Bounds from closed walks for the attractive Hubbard model on a chain with four-rings and four sites per cell at n = 1

Spin-½ electrons move on an infinite one-dimensional lattice with sites A, B, C and D in each cell. Each cell's bonds, with the far end's cell offset in brackets, are of three types:
  α: A–B, A–C, B–D, C–D, with t = 1
  β: B–C(1), with t = 1
  γ: A–A(1), D–D(1), with t = 1.5
Coordination numbers are 4 for A and D, and 3 for B and C.

  H = −Σ_bonds t T_ij + Σ_sites U d_i,

with T_ij = Σ_σ (c†_iσ c_jσ + h.c.), n_i = n_i↑ + n_i↓ and d_i = n_i↑ n_i↓. Here U = −1. There is n = 1 electron per site, and e is the ground-state energy per site. What do closed walks prove about e and ⟨d⟩?

Bounds are rounded outwards (lower ones down, upper ones up). Gaps come from the printed bounds, as does the percentage after “at least”, which is rounded down.

The Langer–Mattis bound. The lattice is bipartite, so averaging over particle–hole conjugation makes every ⟨n_iσ⟩ = ½. Then b_iσ = (2n_i,−σ − 1)c_iσ has {b, b†} = 1 and ⟨{c, b†}⟩ = 0, so c and b obey Pauli's principle as two orbitals would. Since d = (c†b + b†c)/4 + n_σ/2, H is quadratic in them apart from U/4 per site, and a level ε of the hopping matrix gives the block [[ε, −0.125], [−0.125, 0]] for each spin. Filling the negative levels gives
  e ≥ −0.25 − avg √(ε² + 0.0625),
where avg is the mean over that matrix's spectrum. The Fermi sea in a staggered potential ±Δ, averaged over its sign, has ⟨d_i⟩ = ¼ + m_i², m_i being its staggered shift of ⟨n_i↑⟩. With |U|m² ≥ 2Δm − Δ²/|U|,
  e ≤ −0.25 + Δ² − avg √(ε² + Δ²).

At wave number k the levels solve ε⁴ + (6 cos k)ε³ − (0.5 − 4.5 cos 2k)ε² − (14 cos k)ε + 1.5 + 1.5 cos 2k = 0. Let w count the walks of j steps to each site, weighted by the product of their t. Then Σw², averaged over the start, is M_2j = avg ε^2j.
  From A (and likewise D), by j:
    1: 1.5 on A(−1), A(1); 1 on B, C. Σw² = 6.5.
    2: 6.5 on A; 2.5 on B(−1), C(1); 2.25 on A(−2), A(2); 2 on D; 1.5 on C(−1), B(1). Σw² = 73.375.
    3: 17.125 on A(−1), A(1); 11 on B, C; 7 on D(−1), D(1); 3.75 on B(−2), C(2); 3.375 on A(−3), A(3); 2.25 on C(−2), B(2). Σw² = 987.5625.
    4: 73.375 on A; 43 on D; 36.75 on A(−2), A(2); 35.125 on B(−1), C(1); 27.875 on C(−1), B(1); 16.5 on D(−2), D(2); 5.625 on B(−3), C(3); 5.0625 on A(−4), A(4); 3.375 on C(−3), B(3). Σw² ≈ 14637.
  From B (and likewise C), by j:
    1: 1 on A, D, C(1). Σw² = 3.
    2: 3 on B; 2.5 on A(1), D(1); 2 on C; 1.5 on A(−1), D(−1). Σw² = 30.
    3: 11 on A, D; 8 on C(1); 5 on B(−1), B(1); 3.75 on A(2), D(2); 3 on C(−1); 2.25 on A(−2), D(−2). Σw² = 403.25.
    4: 35.125 on A(1), D(1); 30 on B; 27.875 on A(−1), D(−1); 27 on C; 12.5 on C(2); 7.5 on B(−2), B(2); 5.625 on A(3), D(3); 4.5 on C(−2); 3.375 on A(−3), D(−3). Σw² = 6025.625.
    5: 151.5 on A, D; 100.25 on C(1); 82.75 on B(−1), B(1); 81.125 on A(2), D(2); 63.25 on C(−1); 58.875 on A(−2), D(−2); 18.75 on C(3); 11.25 on B(−3), B(3); 8.4375 on A(4), D(4); 6.75 on C(−3); 5.0625 on A(−4), D(−4). Σw² ≈ 94589.
Carried on to j = 6, this gives M_2 = (2 × 6.5 + 2 × 3)/4 = 4.75, M_4 = (2 × 73.375 + 2 × 30)/4 = 51.6875, M_6 = (2 × 987.5625 + 2 × 403.25)/4 = 695.40625, M_8 ≈ 10332, M_10 ≈ 161980 and M_12 ≈ 2621500. Numbers marked ≈ are rounded from exact fractions, which the later steps use.

In x = ε², the square root has negative even derivatives and positive odd ones. So Gauss's quadrature overestimates its mean, and Radau's, with an extra node at x = 0, underestimates it.
  One Gauss node, at M_2: e ≥ −0.25 − √(4.75 + 0.0625) ≥ −2.4438.
  One Radau node, at M_4/M_2 = 827/76 with weight M_2²/M_4 = 361/827, and Δ = 0.3: −0.25 + 0.09 − (466/827) × 0.3 − (361/827)√(827/76 + 0.09) gives e ≤ −1.7749.
More nodes are zeros of the orthogonal polynomials P_(j+1) = εP_j − a_j P_(j−1), with a_j = 4.75, 233/38, 161685/35416, ≈5.3436, ≈3.7998, ≈4.5185. An equation with ≈ has rounded coefficients, and the nodes solve the exact one. Each sum is of weight × square root, and its bound is certified from unrounded values.
  Gauss, to M_6: 7456x² − 115172x + 161685 = 0 at 1.56176 and 13.88513; 0.74128 × 1.27446 + 0.25872 × 3.73465 ≈ 1.91096, so e ≥ −2.1610.
  Radau, to M_8, Δ = 0.23: x² − 20.79x + 79.832 ≈ 0 at 5.08212 and 15.70833; 0.41042 × 0.23000 + 0.42455 × 2.26606 + 0.16503 × 3.97004 ≈ 1.71163, so e ≤ −1.9087.
  Gauss, to M_10: x³ − 24.59x² + 138.53x − 82.399 ≈ 0 at 0.67303, 7.42220 and 16.49497; 0.56665 × 0.85763 + 0.30635 × 2.73582 + 0.12700 × 4.06909 ≈ 1.84087, so e ≥ −2.0909.
  Radau, to M_12, Δ = 0.2: x³ − 29.109x² + 232.47x − 443.11 ≈ 0 at 2.78357, 9.41239 and 16.91270; 0.33410 × 0.20000 + 0.34857 × 1.68035 + 0.21161 × 3.07447 + 0.10572 × 4.11737 ≈ 1.73842, so e ≤ −1.9484.
Walks of 16 steps give −2.0664 ≤ e ≤ −1.9627, and of 24 steps give −2.0428 ≤ e ≤ −1.9713, and of 32 steps give −2.0355 ≤ e ≤ −1.9744, in <0.1 s. By Radau's rule the lower formula is at most −2.0301.

Anderson's bound instead spreads one cell of H − μN over equivalent terms of an operator h on the sites A0 B0 D0 A1 C1 D1, numbered from 1, and takes its lowest level over all particle numbers. Sites are named by position, so B1 is site B of cell 1. The best weights, at μ = −0.5, round to
  h = −4(T_12 + T_23 + T_45 + T_56)/4 − T_25 − 3(T_14 + T_36)/2 − 2(d_1 + d_3 + d_4 + d_6)/4 − 2(d_2 + d_5)/2 + (n_1 + n_3 + n_4 + n_6)/4 + (n_2 + n_5)/2.
With 0, 1, 2, … electrons the lowest levels are about 0.00, −2.34, −4.81, −6.14, −7.60, −7.60, −7.830, −7.60, −7.60, −6.14, −4.81, −2.34, 0.00. The proved minimum gives e ≥ [−7.8297 − 0.5 × 4]/4 ≥ −2.4575.
Below, U varies, and the best bounds' gap is relative to U/2 minus the upper bound.
U | Langer–Mattis | cluster | upper bound | gap
−0.25 | −1.8064 | −2.2500 | −1.7716 | 2.1%
−0.5 | −1.8783 | −2.3166 | −1.8386 | 2.5%
−1 | −2.0355 | −2.4575 | −1.9744 | 4.1%
−2 | −2.3818 | −2.7666 | −2.2579 | 9.8%
−4 | −3.1451 | −3.4668 | −2.9113 | 26%
The cluster is better in no row. At large |U| the two formulas tend to U/2 − 9.5/|U| and U/2 − 4.75/|U|.

At U = −1, a BCS state (on-site pair amplitudes up to 0.17) improves the upper bound to −1.9836, so at least 15% of the gap between the two 32-step bounds lies on the upper side. Thus −2.0355 ≤ e ≤ −1.9836. The lower bound comes from walks of 32 steps, by a separate certificate that is not shown. Since e is concave in U with slope ⟨d⟩, the chord to U = 0 gives ⟨d⟩ ≥ (−1.7406 + 1.9836)/1 ≥ 0.243, no better than the obvious ¼, and that to U = −4 gives ⟨d⟩ ≤ (−1.9836 + 3.1451)/3 ≤ 0.388. The bound −1.7406 at U = 0 is from the same Gauss rule. Uncertified, the 32-step lower bound's slope is 0.328, and the best trial state has 0.267.